Degenerate orbitals and ferromagnetism on a graph of ten sites and 16 bonds

N electrons have the one-particle Hamiltonian T for each spin, and a repulsion U > 0 on every site. Find the lowest eigenvalue E₀ and all ground states for
  (a) T = (c₁†c₂ + c₁†c₃ − c₂†c₄ + c₂†c₅ − c₃†c₄ + c₃†c₆ − c₄†c₅ − c₄†c₆ + c₅†c₇ + c₅†c₈ − c₆†c₇ + c₆†c₉ + c₇†c₈ − c₇†c₉ + c₈†c₁₀ + c₉†c₁₀ + h.c.); N = 2
  (b) T = (c₁†c₂ + c₁†c₃ + c₂†c₄ + c₂†c₅ + c₃†c₄ + c₃†c₆ + c₄†c₅ + c₄†c₆ + c₅†c₇ + c₅†c₈ − c₆†c₇ + c₆†c₉ + c₇†c₈ − c₇†c₉ − c₈†c₁₀ + c₉†c₁₀ + h.c.); N = 2
  (c) T = (2c₁†c₂ + 2c₁†c₃ + 2c₂†c₄ + 2c₂†c₅ + c₃†c₄ + c₃†c₆ + c₄†c₅ + c₄†c₆ + c₅†c₇ + c₅†c₈ + 2c₆†c₇ + 2c₆†c₉ + c₇†c₈ + c₇†c₉ + c₈†c₁₀ + 2c₉†c₁₀ + h.c.) + 3c₁†c₁ + 6c₂†c₂ + 3c₆†c₆ + 3c₁₀†c₁₀; N = 2
  (d) T = (−c₁†c₂ + c₁†c₃ + c₂†c₄ + c₂†c₅ − c₃†c₄ + c₃†c₆ + c₄†c₅ − c₄†c₆ + c₅†c₇ + c₅†c₈ − c₆†c₇ + c₆†c₉ + c₇†c₈ − c₇†c₉ + c₈†c₁₀ − c₉†c₁₀ + h.c.); N = 3

(a) With b = c₁ + c₂, c₁ + c₃, c₂ − c₄ + c₅, c₃ − c₄ + c₆, c₅ + c₇ + c₈, c₆ − c₇ + c₉, c₈ + c₁₀, c₉ + c₁₀, Σ b†b has T's hoppings and the diagonal (2, 2, 2, 2, 2, 2, 2, 2, 2, 2). So T = Σ b†b − 2Σ c†c, and as the squares and the repulsion are nonnegative, E₀ ≥ −2N = −4. Equality requires that no site is doubly occupied, and that all electrons are in orbitals that every b annihilates. These are spanned by
  φ₁ = (−1, 1, 1, 1, 0, 0, 0, 0, 0, 0)
  φ₂ = (1, −1, −1, 0, 1, 1, 0, −1, −1, 1)
Filling each with spin up reaches the bound. Sites 4 and 10 belong to one orbital each, so in a ground state each orbital has just one electron. Where two orbitals overlap, avoiding double occupancy then makes their spins symmetric (Mielke and Tasaki). Some of the overlaps link φ₁ and φ₂ at site 1, so the ground states are one multiplet of spin 1, at E₀ = −4.

(b) With b = c₁ + c₂, c₁ + c₃, c₂ + c₄ + c₅, c₃ + c₄ + c₆, c₅ + c₇ + c₈, c₆ − c₇ + c₉, c₈ − c₁₀, c₉ + c₁₀, Σ b†b has T's hoppings and the diagonal (2, 2, 2, 2, 2, 2, 2, 2, 2, 2). So T = Σ b†b − 2Σ c†c, and E₀ ≥ −2N = −4. The null orbitals are
  φ₁ = (1, −1, −1, 1, 0, 0, 0, 0, 0, 0)
  φ₂ = (0, 0, 0, 0, 0, 0, −1, 1, −1, 1)
Sites 4 and 10 belong to one orbital each. No two orbitals overlap. That leaves free spins 1/2 and 1/2, or 4 ground states, at E₀ = −4.

(c) With b = c₁ + 2c₂, 2c₁ + c₃, 2c₂ + c₄ + c₅, c₃ + c₄ + c₆, c₅ + c₇ + c₈, 2c₆ + c₇ + c₉, c₈ + c₁₀, c₉ + 2c₁₀, Σ b†b has T's hoppings and the diagonal (5, 8, 2, 2, 2, 5, 2, 2, 2, 5). So T = Σ b†b − 2Σ c†c, and E₀ ≥ −2N = −4. The null orbitals are
  φ₁ = (2, −1, −4, 6, −4, −2, 4, 0, 0, 0)
  φ₂ = (0, 0, 0, −1, 1, 1, 0, −1, −2, 1)
Sites 7 and 10 belong to one orbital each. Some of the overlaps link φ₁ and φ₂ at site 4, so the ground states are one multiplet of spin 1, at E₀ = −4.

(d) With b = c₁ − c₂, c₁ + c₃, c₂ + c₄ + c₅, c₃ − c₄ + c₆, c₅ + c₇ + c₈, c₆ − c₇ + c₉, c₈ + c₁₀, c₉ − c₁₀, Σ b†b has T's hoppings and the diagonal (2, 2, 2, 2, 2, 2, 2, 2, 2, 2). So T = Σ b†b − 2Σ c†c, and E₀ ≥ −2N = −6. The null orbitals are
  φ₁ = (−1, −1, 1, 1, 0, 0, 0, 0, 0, 0)
  φ₂ = (1, 1, −1, 0, −1, 1, 1, 0, 0, 0)
  φ₃ = (−1, −1, 1, 0, 1, −1, 0, −1, 1, 1)
Sites 4, 7 and 10 belong to one orbital each. Some of the overlaps link φ₁ and φ₂ at site 1; φ₁ and φ₃ at site 1, so the ground states are one multiplet of spin 3/2, at E₀ = −6.